Two equal rooms joined by three doors

The hard box 0 < x < 18, 0 < y < 10 has a thin hard wall at x = 9, open for 0 < y < 4, 6 < y < 7 and 8 < y < 9. Bound the lowest levels of the continuum −∇².

Bounds, including those on the lowest level's shift, are rounded outwards (lower ones down, upper ones up). Gaps and the shift come from the printed numbers.

Without the wall, the first levels are 53π²/4050 = 0.1292 and 181π²/8100 = 0.22054301. With the doors shut, the first is 181π²/8100 = 0.22054301. At energy E, the mode sin qy with q = mπ/10 has κ = √(q² − E), and with unit value at the wall and zero at both ends, its slope drops there by D = 2κ coth 9κ.

Weinstein's method lowers the levels by relaxing ψ = 0 on the wall to the single condition ∫gψ dy = 0. Take g = 12 on (4, 4.25), 4 on (4.25, 5.75), 7 on (5.75, 6), 6 on (7, 7.25), 3 on (7.25, 7.75), 4 on (7.75, 8), 3 on (9, 9.25) and 1 on (9.25, 10), so that G = ∫g sin qy dy = [12 cos(4q) − 8 cos(17q/4) + 3 cos(23q/4) − 7 cos(6q) + 6 cos(7q) − 3 cos(29q/4) + cos(31q/4) − 4 cos(8q) + 3 cos(9q) − 2 cos(37q/4) − cos(10q)]/q. At E = 0.204:

m | κ | D | G | G²/D ≤
1 | 0.324506i | −2.888 | 13.663 | −64.63
2 | 0.436788 | 0.8742 | −3.835 | 16.83
3 | 0.8272 | 1.654 | −5.342 | 17.26
4 | 1.1727 | 2.345 | −1.877 | 1.51
5 | 1.5045 | 3.009 | 4.061 | 5.49
6 | 1.830 | 3.660 | 3.375 | 3.12
7 | 2.152 | 4.304 | −2.755 | 1.77
8 | 2.4724 | 4.945 | −2.510 | 1.28
9 | 2.791 | 5.582 | 1.875 | 0.63
10 | 3.109 | 6.218 | −2.640 | 1.13

The later terms add at most 13.12, for a total of at most −2.49. A negative total means that the constraint removes the one level below E, so λ₁ ≥ 0.204. From above, let ψ solve −∇²ψ = Eψ in each room. Across the doors it is piecewise linear, with 0 at the ends and 6 at 2, 5 at 3.5, 2 at 6.5 and 1 at 8.5. Its transform is F = [11/3 sin(2q) + 28/3 sin(7q/2) − 10 sin(4q) − 4 sin(6q) + 8 sin(13q/2) − 4 sin(7q) − 2 sin(8q) + 4 sin(17q/2) − 2 sin(9q)]/q². At E = 0.207:

m | κ | D | F | F²D ≤
1 | 0.3291i | −3.623 | 10.8497 | −426.4
2 | 0.43334 | 0.8674 | 11.867 | 122.2
3 | 0.8254 | 1.651 | 9.231 | 140.7
4 | 1.1714 | 2.343 | 2.226 | 11.7
5 | 1.5035 | 3.007 | −3.010 | 27.3
6 | 1.829 | 3.658 | −2.902 | 30.9
7 | 2.1515 | 4.303 | 0.791 | 2.7
8 | 2.4717 | 4.943 | 0.990 | 4.9
9 | 2.7906 | 5.581 | −0.369 | 0.8
10 | 3.1085 | 6.217 | 0.270 | 0.5

The later terms add at most 80.2, for a total of at most −4.5. This has the sign of ∫|∇ψ|² − Eψ², so λ₁ ≤ 0.207. With several functions of each kind the sums become matrices, whose negative eigenvalues count the levels. The first row below starts afresh, with a constant g on each piece of wall and a single hat function in each door, and later rows subdivide these, most finely near the wall's tips. Levels that the first row already fixes to within 0.05% are left out.

functions g, ψ | λ₁ | λ₃ | λ₅ | λ₁'s gap/shift | time
3, 3 | 0.2029 to 0.2103 | 0.445 to 0.477 | 0.533 to 0.549 | 48% | 0.1 s
13, 9 | 0.2046 to 0.2062 | 0.4600 to 0.4646 | 0.5370 to 0.5407 | 10% | 0.2 s
24, 21 | 0.20509 to 0.20545 | 0.4610 to 0.4620 | 0.5381 to 0.5391 | 2.4% | 0.4 s
51, 48 | 0.205233 to 0.205269 | 0.4613 to 0.4615 | 0.5385 to 0.5387 | 0.24% | 0.9 s

The shift of λ₁ from the shut room is 0.01527 to 0.01532, and the table divides by the first. This shift is also the splitting from the lowest odd state, since that ignores the doors.